The quantum defect of the 1s np series around a charge 6 with an inner particle of mass 4 and charge −2

In atomic units and in the continuum, with a fixed centre, H = p₁²/8 + p₂²/2 − 12/r₁ − 6/r₂ + 2/r₁₂. Write its levels with L = 1 and odd parity as −288 + εₙ, for n = 2, 3, …, and bound εₙ.

Final and intermediate bounds are rounded outwards (lower ones down, upper ones up), with their coefficients rounded in the safe direction. Gaps come from the printed bounds.

1. Projection. Let P put particle 1 in e^(−48r), at −288. States orthogonal to P lie above −72 − 18 = −90 even without repulsion. As ⟨r₁²⟩ = 1/768 ≤ 0.0361², Pr₁₂P ≤ √(r² + 0.0361²)P, with r = r₂. By Cauchy–Schwarz 1/r₁₂ ≥ P(Pr₁₂P)⁻¹P, so the εₙ lie above the p levels of V = −6/r + 2/√(r² + 0.0361²).

2. Tangents. With y = r/0.0361, the repulsion is 0.0722f(y)/r², where f = y²/√(1 + y²). Its slope y(y² + 2)/(1 + y²)^(3/2) rises until y = √2 and then stays above 1, so f lies above its tangents of slope at most 1, whose coefficients are rounded down here. Each gives a Coulomb potential with a 1/r² term, which is solved by lowering ℓ and n by some δ. The rows include the best of six tangents tried.
At y = 8/15, the line 0.836y − 0.196 gives V ≥ −4.328/r − 0.0142/r², δ = 1.5 − √(1.5² − 0.0284) ≤ 0.00950 and ε₂ ≥ −4.328²/(2·1.9905²) ≥ −2.3639.
At y = 3/4, the line 0.984y − 0.288 gives V ≥ −4.032/r − 0.0208/r², δ = 1.5 − √(1.5² − 0.0416) ≤ 0.0140 and ε₂ ≥ −4.032²/(2·1.986²) ≥ −2.0609.
At y² = (√5 − 1)/2, the line y − 0.301 gives V ≥ −4/r − 0.0218/r², δ = 1.5 − √(1.5² − 0.0436) ≤ 0.0147 and ε₂ ≥ −4²/(2·1.9853²) ≥ −2.0298.

3. Trial states. The cloud of e^(−48r) has the potential 1/r − (48 + 1/r)e^(−96r) < 1/r. So outer orbitals of charge 4 give εₙ ≤ −8/n², by min–max. In particular ε₂ ≤ −2.

Result: −2.0298 ≤ ε₂ ≤ −2. Relative to the fully screened binding energy, 2, the gaps are 18.2% (slope 0.836), 3.0% (slope 0.984) and 1.5% (slope 1). Higher up, with the best of these lines each time:
−0.8977 ≤ −4²/(2·2.9853²) ≤ ε₃ ≤ −8/9 ≤ −0.8888
−0.5037 ≤ −4²/(2·3.9853²) ≤ ε₄ ≤ −1/2 = −0.5
−0.2234 ≤ −4²/(2·5.9853²) ≤ ε₆ ≤ −2/9 ≤ −0.2222
−0.020030 ≤ −4²/(2·19.9853²) ≤ ε₂₀ ≤ −1/50 = −0.02
Every member's quantum defect lies between 0 and 0.0147.

Second case. With a fixed centre, H = p₁²/8 + p₂²/2 − 16/r₁ − 8/r₂ + 2/r₁₂. Write its levels with L = 1 and odd parity as −512 + εₙ, for n = 2, 3, …, and bound εₙ.

1. Projection. Let P put particle 1 in e^(−64r), at −512. States orthogonal to P lie above −128 − 32 = −160 even without repulsion. As ⟨r₁²⟩ = 3/4096 ≤ 0.0271², Pr₁₂P ≤ √(r² + 0.0271²)P, with r = r₂. By Cauchy–Schwarz 1/r₁₂ ≥ P(Pr₁₂P)⁻¹P, so the εₙ lie above the p levels of V = −8/r + 2/√(r² + 0.0271²).

2. Tangents. With y = r/0.0271, the repulsion is 0.0542f(y)/r², where f = y²/√(1 + y²).
At y = 8/15, the line 0.836y − 0.196 gives V ≥ −6.328/r − 0.0107/r², δ = 1.5 − √(1.5² − 0.0214) ≤ 0.00716 and ε₂ ≥ −6.328²/(2·1.99284²) ≥ −5.0415.
At y = 3/4, the line 0.984y − 0.288 gives V ≥ −6.032/r − 0.0157/r², δ = 1.5 − √(1.5² − 0.0314) ≤ 0.0106 and ε₂ ≥ −6.032²/(2·1.9894²) ≥ −4.5968.
At y² = (√5 − 1)/2, the line y − 0.301 gives V ≥ −6/r − 0.0164/r², δ = 1.5 − √(1.5² − 0.0328) ≤ 0.0110 and ε₂ ≥ −6²/(2·1.989²) ≥ −4.5500.

3. Trial states. The cloud of e^(−64r) has the potential 1/r − (64 + 1/r)e^(−128r) < 1/r. So outer orbitals of charge 6 give εₙ ≤ −18/n², by min–max. In particular ε₂ ≤ −9/2 = −4.5.

Result: −4.5500 ≤ ε₂ ≤ −4.5. Relative to the fully screened binding energy, 9/2, the gaps are 12.0% (slope 0.836), 2.2% (slope 0.984) and 1.1% (slope 1). Higher up, with the best of these lines each time:
−2.015 ≤ −6²/(2·2.989²) ≤ ε₃ ≤ −2
−1.1313 ≤ −6²/(2·3.989²) ≤ ε₄ ≤ −9/8 = −1.125
−0.5019 ≤ −6²/(2·5.989²) ≤ ε₆ ≤ −1/2 = −0.5
−0.045050 ≤ −6²/(2·19.989²) ≤ ε₂₀ ≤ −9/200 = −0.045
Every member's quantum defect lies between 0 and 0.0110.

Third case. With a fixed centre, H = p₁²/8 + p₂²/2 − 24/r₁ − 12/r₂ + 2/r₁₂. Write its levels with L = 1 and odd parity as −1152 + εₙ, for n = 2, 3, …, and bound εₙ.

1. Projection. Let P put particle 1 in e^(−96r), at −1152. States orthogonal to P lie above −288 − 72 = −360 even without repulsion. As ⟨r₁²⟩ = 1/3072 ≤ 0.0181², Pr₁₂P ≤ √(r² + 0.0181²)P, with r = r₂. By Cauchy–Schwarz 1/r₁₂ ≥ P(Pr₁₂P)⁻¹P, so the εₙ lie above the p levels of V = −12/r + 2/√(r² + 0.0181²).

2. Tangents. With y = r/0.0181, the repulsion is 0.0362f(y)/r², where f = y²/√(1 + y²).
At y = 8/15, the line 0.836y − 0.196 gives V ≥ −10.328/r − 0.00710/r², δ = 1.5 − √(1.5² − 0.0142) ≤ 0.00475 and ε₂ ≥ −10.328²/(2·1.99525²) ≥ −13.3971.
At y = 3/4, the line 0.984y − 0.288 gives V ≥ −10.032/r − 0.0105/r², δ = 1.5 − √(1.5² − 0.021) ≤ 0.00702 and ε₂ ≥ −10.032²/(2·1.99298²) ≥ −12.6690.
At y² = (√5 − 1)/2, the line y − 0.301 gives V ≥ −10/r − 0.0109/r², δ = 1.5 − √(1.5² − 0.0218) ≤ 0.00729 and ε₂ ≥ −10²/(2·1.99271²) ≥ −12.5917.

3. Trial states. The cloud of e^(−96r) has the potential 1/r − (96 + 1/r)e^(−192r) < 1/r. So outer orbitals of charge 10 give εₙ ≤ −50/n², by min–max. In particular ε₂ ≤ −25/2 = −12.5.

Result: −12.5917 ≤ ε₂ ≤ −12.5. Relative to the fully screened binding energy, 25/2, the gaps are 7.2% (slope 0.836), 1.4% (slope 0.984) and 0.73% (slope 1). Higher up, with the best of these lines each time:
−5.583 ≤ −10²/(2·2.99271²) ≤ ε₃ ≤ −50/9 ≤ −5.555
−3.137 ≤ −10²/(2·3.99271²) ≤ ε₄ ≤ −25/8 = −3.125
−1.3923 ≤ −10²/(2·5.99271²) ≤ ε₆ ≤ −25/18 ≤ −1.3888
−0.125092 ≤ −10²/(2·19.99271²) ≤ ε₂₀ ≤ −1/8 = −0.125
Every member's quantum defect lies between 0 and 0.00729.